A correlation in the Ising ferromagnet on the square–octagon lattice

The infinite square–octagon lattice has sites A, B, C and D in each cell (x,y). The bonds are A–B, A–C, A–D(0,−1), B–C(−1,0), B–D, C–D and their translates, where a bare letter means cell 0. Each site has a spin + or −, and δᵢⱼ is 1 for equal spins and 0 otherwise. The Boltzmann weight has a factor (3/2)^δᵢⱼ for each bond. Up to a shift of the energy's zero, that is H = −ΣJσᵢσⱼ with βJ = 0.203. Bound ⟨δᵢⱼ⟩ on sites B and C(−1,0), averaged over the lattice's symmetries, in any periodic Gibbs state.

Bounds are rounded outwards (lower ones down, upper ones up), and the gaps between them come from the printed numbers.

Averaging over lattice symmetries and reversing all spins keeps a state Gibbs. In a Gibbs state any finite set of free sites has Boltzmann probabilities given its boundary (the Dobrushin–Lanford–Ruelle equations), but the boundary's distribution is unknown. So any quantity's average lies between its least and greatest conditional mean, and terms that average to zero by symmetry may be added to it first. The tables give these conditional means, with one boundary state for each distinct row of means, and in each ⟨X⟩ is the wanted average.

Let site 0 = A be free, with the boundary 1 = B, 2 = C, 3 = D(0,−1). Take X = δ₀₃.
boundary | odds +:− | X
+++ | 27:8 | 27/35
++− | 3:2 | 2/5
+−+ | 3:2 | 3/5
X is least at ++−, so ⟨X⟩ ≥ 2/5. X is greatest at +++, so ⟨X⟩ ≤ 27/35.

Let sites 0 = A and 1 = B be free, with the boundary 2 = C, 3 = D(0,−1), 4 = C(−1,0), 5 = D. Take X = (δ₀₃ + δ₁₄)/2, Y = δ₀₁ and V = (δ₀₂ + δ₁₅)/2. By symmetry ⟨Y⟩ = ⟨V⟩.
boundary | odds ++:+−:−+:−− | X | Y | V | X + (2/3)(Y − V) | X + (7/5)(Y − V)
++++ | 81:24:24:16 | 21/29 | 97/145 | 21/29 | 0.687 | 0.647
+++− | 27:18:8:12 | 8/13 | 3/5 | 15/26 | 0.631 | 421/650
++−+ | 27:18:8:12 | 15/26 | 3/5 | 8/13 | 17/30 | 0.555
++−− | 54:81:16:54 | 27/41 | 108/205 | 27/41 | 0.571 | 0.474
+−+− | 3:2:2:3 | 1/2 | 3/5 | 1/2 | 17/30 | 0.640
X + (2/3)(Y − V) is least at ++−+ and +−+−, so ⟨X⟩ ≥ 17/30. X + (7/5)(Y − V) is greatest at +++−, so ⟨X⟩ ≤ 421/650.

Let sites 0 = B(0,−1), 1 = D(0,−1) and 2 = A be free, with the boundary 3 = A(0,−1), 4 = C(−1,−1), 5 = C(0,−1), 6 = B, 7 = C. Take X = δ₀₄, Y = δ₀₂, V = δ₃₄ and W = δ₁₄. By symmetry ⟨Y⟩ = ⟨V⟩ and ⟨Y⟩ = ⟨W⟩.
boundary | X | Y | V | W | X + (13/79)(Y − V) + (6/35)(Y − W) | X + (10/47)(Y − V) + (1/5)(Y − W)
+++++ | 261/365 | 221/365 | 1 | 49/73 | 0.639 | 0.6180
++++− | 39/55 | 29/55 | 1 | 7/11 | 0.613 | 0.587
+++−− | 123/175 | 78/175 | 1 | 3/5 | 0.585 | 0.554
++−++ | 351/515 | 299/515 | 1 | 49/103 | 0.631 | 0.613
++−+− | 27/40 | 41/80 | 1 | 7/16 | 0.608 | 0.586
++−−− | 117/175 | 78/175 | 1 | 2/5 | 0.585 | 0.560
+−+++ | 26/55 | 29/55 | 0 | 4/11 | 0.588 | 0.6176
+−++− | 12/25 | 13/25 | 0 | 2/5 | 0.586 | 0.615
+−+−− | 39/80 | 41/80 | 0 | 7/16 | 0.58469 | 0.612
+−−++ | 41/80 | 41/80 | 0 | 9/16 | 0.588 | 0.612
+−−+− | 13/25 | 13/25 | 0 | 3/5 | 0.592 | 0.615
+−−−− | 29/55 | 29/55 | 0 | 7/11 | 0.595 | 0.6176
X + (13/79)(Y − V) + (6/35)(Y − W) is least at +−+−−, so ⟨X⟩ ≥ 0.5846. X + (10/47)(Y − V) + (1/5)(Y − W) is greatest at +++++, so ⟨X⟩ ≤ 0.6180.

Using every such identity gives a linear program for the boundary states' probabilities. Each row below adds one set of free sites, which replaces any that it contains. Gaps are relative to |⟨δᵢⱼ⟩ − 1/2|, the distance from random states, which is 0.100 at the last row's midpoint.
region added | unknowns | ⟨δᵢⱼ⟩ ≥ | ⟨δᵢⱼ⟩ ≤ | gap | time
each single site | 3 | 0.400 | 0.772 | 372% | <0.01 s
D(0,−1), A | 5 | 0.526 | 0.669 | 143% | <0.01 s
A, B | 11 | 0.567 | 0.645 | 78% | 0.01 s
A, B, C | 11 | 0.567 | 0.640 | 73% | 0.02 s
B(0,−1), D(0,−1), A | 22 | 0.589 | 0.616 | 27% | 0.04 s
A, B, C, D | 20 | 0.589 | 0.616 | 27% | 0.03 s
A, B, C, D, A(0,1) | 10 | 0.592 | 0.609 | 17% | 0.02 s
D(0,−1), A, B, C, D, A(0,1) | 14 | 0.592 | 0.609 | 17% | 0.02 s
A, B, C, D, A(0,1), B(0,1), C(0,1) | 34 | 0.5980 | 0.6023 | 4.3% | 0.07 s
A, B, C, D, A(0,1), B(0,1), C(0,1), D(0,1) | 28 | 0.5983 | 0.6019 | 3.6% | 0.05 s

In row 10, the range is [0.5954, 0.6046] from one region and its own symmetries alone, the same with identities between single sites and [0.5983, 0.6019] with those between pairs. With the weight (3/2)^(δᵢⱼ) changed to w^(δᵢⱼ), row 10 gives [0.5333, 0.5334] at w = 8/7, [0.5553, 0.5558] at w = 5/4, [0.6538, 0.6840] at w = 2 and [0.6955, 0.8396] at w = 3.